Magnetization steps of spins 1/2 on a polyhedron of 18 triangles, 3 quadrilaterals and 2 hexagons

All 18 sites have spin s = 1/2. H = Σ J Sᵢ·Sⱼ over 39 bonds:
J = 1 on the path 1–2–…–18, 1–4, 1–5, 1–6, 2–6, 2–15, 3–15, 3–18, 4–18, 5–7, 5–10, 6–8, 7–10, 8–12, 9–11, 9–12, 11–13, 11–17, 12–14, 13–17, 14–16, 15–18, 16–18
Bound the lowest energy E(S) of each total spin. With M the total Sᶻ, which M are provably the ground state's in H − hM?

Bounds on E(S) are rounded outwards (lower ones down, upper ones up), and the largest ε is rounded up. Gaps, steps and percentages come from the printed numbers.

The polarized state has E(9) = 39×0.25 = 9.75. A magnon Σ uᵢS⁻ᵢ lowers this by ε if εuᵢ = Σⱼ J sⱼ(uᵢ − uⱼ). Here Σⱼ J sⱼ is 2 on {1,2,3,4,7,8,9,10,13,14,16,17} and 2.5 on {5,6,11,12,15,18}, which leads to ε(ε − 1/2)²(ε − 3/2)²(ε − 2)(ε − 3)⁶(ε² − 5ε + 5)(ε² − 5ε + 23/4)² = 0. The largest ε is the top root of ε² − 5ε + 5, just under 3.6181. Magnons are bosons whose hard cores and SᶻSᶻ repulsion (J > 0) only raise the energy, so E(9 − k) ≥ 9.75 − 3.6181k, and ε is the saturation field.

For S = 3, split H − 0.2M into solvable pieces and their symmetry images, whose minima add up to a lower bound. S(A) sums the spins on the sites A, and a ⊗ b → c gives the sizes of two spins and of their sum. M′ is a piece's own M:
  0.2 S₅·S₆ − 0.2M′ is least at 1/2 ⊗ 1/2 → 0: 0.2×(−0.75) − 0.2×0 = −0.15; likewise S₁₁·S₁₂ and S₁₅·S₁₈
  0.2 S₅·S(4,6,10) is least at 1/2 ⊗ 3/2 → 1: 0.2×(−1.25) = −0.25 [6 images]
  0.4 S(1,2,6)² is least at spin 1/2: 0.4×0.75 = 0.3 [12 images]
  0.1 S(1,5,6)² is least at spin 1/2: 0.1×0.75 = 0.075; likewise S(3,15,18)², S(5,6,7)², S(9,11,12)², S(11,12,13)² and S(15,16,18)²
  0.2 S(1,3)·S(2,4) − 0.2M′ is least at 1 ⊗ 1 → 0: 0.2×(−2) − 0.2×0 = −0.4; likewise S(7,9)·S(8,10) and S(13,16)·S(14,17)
Bonds in several pieces get their full J: 0.8 + 0.2 = 1 on 1–2, 1–5, 2–6; 5×0.2 = 1 on 5–6 (and bonds equivalent by symmetry). The pieces' fields total 0.2 on every site. Subtract the squares' s(s+1) terms, 12.15. The sum is −3×0.15 − 6×0.25 + 12×0.3 + 6×0.075 − 3×0.4 − 12.15 = −11.25, so at M = S, E(S) ≥ −11.25 + 0.2S.

A moment bound minimizes ⟨H⟩ requiring only ⟨O†O⟩ ≥ 0 for spin polynomials O of a given degree, and that S² acts as S(S+1) in the moments used. From degree 2 it also uses two facts about a sector's lowest state: ⟨[H, Sᵢ·Sⱼ×Sₖ]⟩ = 0, and ⟨[O, [H, O]]⟩ ≥ 0 for O = Σ c Sᵢ·Sⱼ. At S = 3 the sizes are 20 (<0.1 s) and 854 (3 s) moments. Certified bounds on E(S), with the pieces retuned for each S:
S | multiplets | magnons ≥ | pieces ≥ | degree 1 ≥ | degree 2 ≥ | trial ≤
8 | 17 | 6.131 | 6.000 | −3.606 | 6.091 | 6.132
7 | 135 | 2.513 | 2.250 | −6.379 | 2.551 | 2.737
6 | 663 | −1.105 | −1.500 | −8.746 | −0.622 | −0.355
5 | 2244 | −4.723 | −5.084 | −10.750 | −3.258 | −2.871
4 | 5508 | −8.341 | −7.917 | −12.417 | −5.419 | −4.970
3 | 9996 | −11.959 | −10.650 | −13.737 | −7.100 | −6.724
2 | 13,260 | −15.577 | −10.850 | −14.675 | −8.266 | −7.576
1 | 11,934 | −19.195 | −11.050 | −15.182 | −8.972 | −8.399
0 | 4862 | −22.813 | −11.250 | −15.117 | −9.273 | −9.055

Relative to the spectrum's width, about 9.75 + 9.055 = 18.805, the worst gaps to the trial energies are 73% for magnons (at S = 0), 21% for pieces (at S = 3), 52% for degree 1 (at S = 8) and 3.7% for degree 2 (at S = 2).

M = S is lowest wherever its trial energy − hS is below the lower bound − hS′ of every other spin S′. That proves these steps below saturation:
  M = 0 between h = 0 and −8.972 + 9.055 = 0.083
  M = 6 between h = −0.355 + 3.258 = 2.903 and 2.551 + 0.355 = 2.906
  M = 7 between h = 2.737 + 0.622 = 3.359 and 6.131 − 2.737 = 3.394
  M = 8 between h = 6.132 − 2.551 = 3.581 and 9.75 − 6.132 = 3.618
The widest of these, at M = 0, spans 2.3% of the saturation field. The table leaves M = 1, 2, 3, 4 and 5 undecided.